A ground-state bootstrap for the cluster chain in a field

Each site n ∈ ℤ has a spin ½, with Pauli matrices Xₙ, Yₙ, Zₙ, and

H = Σₙ [−XₙZₙ₊₁Xₙ₊₂ − 2 Zₙ].

Without a trial state, bound ⟨XₙXₙ₊₂⟩ and the energy per site, e, in every translation-invariant ground state.

Bounds are rounded outwards (lower ones down, upper ones up). Widths and percentages come from the printed bounds.

A ground state is stationary and no local operator A can lower its energy, so ⟨[H, A]⟩ = 0 and ⟨A†[H, A]⟩ ≥ 0. Here

[H, Xₙ] = 2i(−2Yₙ − Xₙ₋₁YₙXₙ₊₁),
[H, Yₙ] = 2i(2Xₙ − Xₙ₋₂Zₙ₋₁Zₙ + Xₙ₋₁XₙXₙ₊₁ − ZₙZₙ₊₁Xₙ₊₂),
[H, Zₙ] = 2i(Xₙ₋₂Zₙ₋₁Yₙ + YₙZₙ₊₁Xₙ₊₂).

A semidefinite program over locally translation-invariant density matrices on four spins gives only ⟨XₙXₙ₊₂⟩ ≥ −1. Each line adds one equation, or the real part of one inequality, rescaled and with its strings translated to the origin. It was picked for its gain and brevity, from up to 12 violated ones tried at that step. Its value at the previous optimum and the program's new bound follow. Any last steps that gained almost nothing are left out.
- A = Z₁X₂ + iZ₁Y₂: ⟨2Z₁ + 2X₁Z₂X₃ − X₁Z₂X₃Z₄⟩ ≥ 2 (was −0.10), and now ⟨XₙXₙ₊₂⟩ ≥ −0.001.

Starting afresh from ⟨XₙXₙ₊₂⟩ ≤ 1:
- A = 2X₁ + 2iY₁ + X₁Z₂: ⟨10Z₁ + 8Z₁Z₂ − 8X₁X₃ + 17X₁Z₂X₃⟩ ≥ 16 (was −8.00), and now ⟨XₙXₙ₊₂⟩ ≤ 0.652.
- A = Z₁ + Z₂ − Z₁Z₂: ⟨2X₁X₃ − 4X₁Z₂X₃ + X₁Z₂X₃Z₄ + Z₁X₂Z₃X₄⟩ ≤ 0 (was 0.16), and now ⟨XₙXₙ₊₂⟩ ≤ 0.650.

Starting afresh from e ≤ 2.237:
- A = X₁X₂ + iY₁X₂: ⟨4Z₁ − 2Z₁Z₂ − X₁X₃ + 2X₁Z₂X₃⟩ ≥ 2 (was −6.47), and now e ≤ 0.101.
- A = 2X₂ + 2Z₁X₂ + iZ₁Y₂: ⟨10Z₁ + 16Z₁Z₂ + 11X₁Z₂X₃ − 4X₁Z₂X₃Z₄⟩ ≥ 8 (was −14.40), and now e ≤ −0.801.
- A = 2X₁ + iY₁: ⟨10Z₁ − 4X₁X₃ + 7X₁Z₂X₃⟩ ≥ 8 (was 6.40), and now e ≤ −1.333.

The state may be averaged over complex conjugation and over the Pauli strings that commute with H, which settles many equations. With the remaining ones that fit the window (for single strings A within it), and the inequalities of all A on k adjacent spins, the bounds are as follows. Widths are those of e, relative to the estimate |e| ≈ 2.12708 from the trial state below.

spins | k | equations | ⟨XₙXₙ₊₂⟩ | e | width / |e| | time
3 | 1 | 0 | −0.001 to 0.637 | −2.237 to −1.442 | 37% | 0.08 s
4 | 2 | 0 | −0.001 to 0.625 | −2.237 to −1.922 | 15% | 0.09 s
5 | 3 | 6 | 0.149 to 0.345 | −2.155 to −2.037 | 5.5% | 0.3 s
6 | 4 | 30 | 0.152 to 0.336 | −2.155 to −2.061 | 4.4% | 7 s

A matrix-product state of bond dimension 32 has ⟨XₙXₙ₊₂⟩ = 0.2416 and proves e ≤ −2.12708. On six spins:

conditions | ⟨XₙXₙ₊₂⟩
equations only | −0.850 to 0.628
equations, k = 1 | 0.058 to 0.390
equations, k = 2 | 0.113 to 0.368
equations, k = 3 | 0.150 to 0.343
equations, k = 4 | 0.152 to 0.336
e ≤ −2.12708 only | 0.178 to 0.420
equations, k = 4, e ≤ −2.12708 | 0.232 to 0.316

The interval from commutators, of width 0.184, is 1.3 times narrower than the one from the trial energy, of width 0.242. On six spins positivity alone gives e ≥ −2.155, and commutators add nothing to these digits. Without a trial state, the best bounds are 0.152 ≤ ⟨XₙXₙ₊₂⟩ ≤ 0.336 and −2.155 ≤ e ≤ −2.061. They come from the first table's row for six spins. The programs' certificates are not printed.